¹⁸O in the p1/2–s1/2–d5/2 shell model with pairing and quadrupole forces

¹⁸O is modelled as two protons and four neutrons outside an inert ¹²C core, in the finite basis of the orbits 0p1/2, 1s1/2 and 0d5/2 at ε = 0, 3.1 and 3.9 MeV. They interact only through isovector pairing of time-reversed states, with G = 0.6 MeV (so that a J = 0 pair in one orbit gains (j + ½)G), and the force −0.4 MeV·(r₁r₂/b²)² P₂(cos θ₁₂) between distinct nucleons, for oscillator orbitals of length b. Bound the ground-state energy E, the lowest of 1,270 levels.

After allowing for any numerical error, bounds are rounded outwards (lower ones down, upper ones up). Gaps come from the printed numbers.

Diagonal elements of the interaction V, in MeV:
p1/2–p1/2, J = 0, 1: −0.60, 0
p1/2–s1/2, J = 0, 1: 0, 0 (T = 0) and 0, 0 (T = 1)
p1/2–d5/2, J = 2, 3: 0, 0 (T = 0) and 0, 0 (T = 1)
s1/2–s1/2, J = 0, 1: −0.60, 0
s1/2–d5/2, J = 2, 3: 0.16, −0.80 (T = 0) and −0.16, 0.80 (T = 1)
d5/2–d5/2, J = 0…5: −2.92, −0.74, −0.11, 0.46, 0.56, −0.40
Between J = 0 pairs in p1/2, s1/2, d5/2, V ≈ [−0.60, −0.60, −1.04; −0.60, −0.60, −2.42; −1.04, −2.42, −2.92].

Average over all determinants of protons (p1/2)², neutrons (p1/2)² (s1/2)². Pair counts times means of the unrounded V, isospin 0 then 1, are 3·0 + 3·(−0.600) for p1/2–p1/2 and 1·(−0.600) for s1/2–s1/2, with a mean of 0 for the other 8 pairs. With Σε = 6.2, this centroid, which E can't exceed, is about 3.80.

H is the sum over 15 pairs of V + (ε₁ + ε₂)/5, whose lowest eigenvalues, with their (J, T), are at least −3.481 (0⁺, 1), −0.105 (0⁺, 1), −0.063 (3⁺, 0) and −0.001 (1⁺, 0). So E ≥ 15·(−3.481) ≥ −52.22. By Yang's bound one pair state holds at most 6·16/(2·20) = 12/5 pairs, so filling the multiplets gives E ≥ (36/5)·(−3.481) + (36/5)·(−0.105) + (3/5)·(−0.063) ≥ −25.86.

Minimizing ⟨H⟩ over two-body density matrices that obey necessary conditions gives a lower bound. Coupled to good angular momentum, the matrix has 30 entries, with ⟨T²⟩ ≥ 2. D, Q and G require ⟨O†O⟩ ≥ 0 for O = aa, a†a† and a†a, and T1 and T2 require ⟨O†O + OO†⟩ ≥ 0 for a†a†a† and a†a†a, in blocks labelled by the rank, parity and isospin of O. Where a row's optimum clearly violates a block not yet imposed, one is named. The last row gives up isospin averaging, to fix exactly Z = 2 valence protons.
conditions | blocks, largest size | E ≥ | gap | violated eigenvalue | time
D | 16, 3 | −52.22 | 1378% | G(1⁺, 0): −1.6 | 10 ms
DQ | 32, 3 | −52.22 | 1378% | G(1⁺, 0): −1.6 | 20 ms
DG | 36, 3 | −1.97 | 52% | T2(1/2⁻, 1/2): −0.13 | 30 ms
DQG | 52, 3 | −1.97 | 52% | T2(1/2⁻, 1/2): −0.13 | 40 ms
+T1 | 75, 8 | −1.97 | 52% | T2(1/2⁻, 1/2): −0.13 | 70 ms
+T2 | 102, 24 | −0.76 | 20% | – | 0.2 s
+sharp Z | 110, 48 | −0.14 | 4.0% | – | 1 s
From above, Hartree–Fock (90 ms) gives 3.66 and diagonalization in the better parity sector (628 states, 30 ms) gives 0.01. So −0.14 ≤ E ≤ 0.01 MeV, with the lower bound from the +sharp Z row, whose own certificate isn't printed. Gaps to that upper bound are shares of 3.79 MeV, the trial state's gain below the centroid.

In the trial state, the DQG certificate's squares make up its gap of 1.98 MeV (G 82%, D 18%). Of its 20 G blocks, these matter most. Listed, from unrounded values, are the lowest eigenvalue at the DQ optimum, the MeV lost if the block is dropped, its squares' value in the trial state, and the main transitions in its leading square.
block | eigenvalue | loss | value | transitions
(1⁺, 0) | −1.56 | 5.5 | 0.04 | 92% d5/2→d5/2, 8% s1/2→s1/2
(3⁻, 0) | −1.02 | 1.1 | 0.24 | 83% d5/2→p1/2, 17% p1/2→d5/2
(0⁺, 1) | 0.59 | 1.1 | 0.97 | 78% d5/2→d5/2, 20% s1/2→s1/2
(2⁻, 0) | −1.02 | 0.95 | 0.17 | 83% d5/2→p1/2, 17% p1/2→d5/2
(3⁺, 0) | −1.36 | 0.86 | 0.08 | 58% d5/2→s1/2, 28% s1/2→d5/2, 14% d5/2→d5/2
(1⁻, 0) | −1.16 | 0.65 | 0.05 | 85% s1/2→p1/2, 15% p1/2→s1/2
(0⁻, 0) | −1.16 | 0.49 | 0.02 | 85% s1/2→p1/2, 15% p1/2→s1/2
(2⁺, 0) | −1.36 | 0.19 | 0.02 | 62% d5/2→s1/2, 38% s1/2→d5/2

The orbits' occupations (uncertified), and the number of pairs in the fullest J = 0 isotriplet, with I the total spin:
optimum | p1/2 | s1/2 | d5/2 | pairs | ⟨I²⟩
DQ | 0.88 | 1.56 | 3.56 | 15.00 | −131.9
DQG | 2.40 | 1.37 | 2.24 | 2.61 | 0.0
+T1 | 2.40 | 1.37 | 2.24 | 2.61 | 0.0
+T2 | 3.12 | 1.03 | 1.85 | 2.60 | 0.02
Hartree–Fock | 4.00 | 1.31 | 0.69 | 3.00 | 3.7
diagonalization | 3.41 | 1.04 | 1.54 | 2.72 | 0

With ⟨H⟩ ≤ 0.01 added, the last rung proves that the lowest state has, on average, 2.80 to 3.71 nucleons in p1/2, 0.69 to 1.47 in s1/2 and 1.18 to 2.11 in d5/2. So s1/2 holds at least 0.53 fewer than the 2 of simple filling.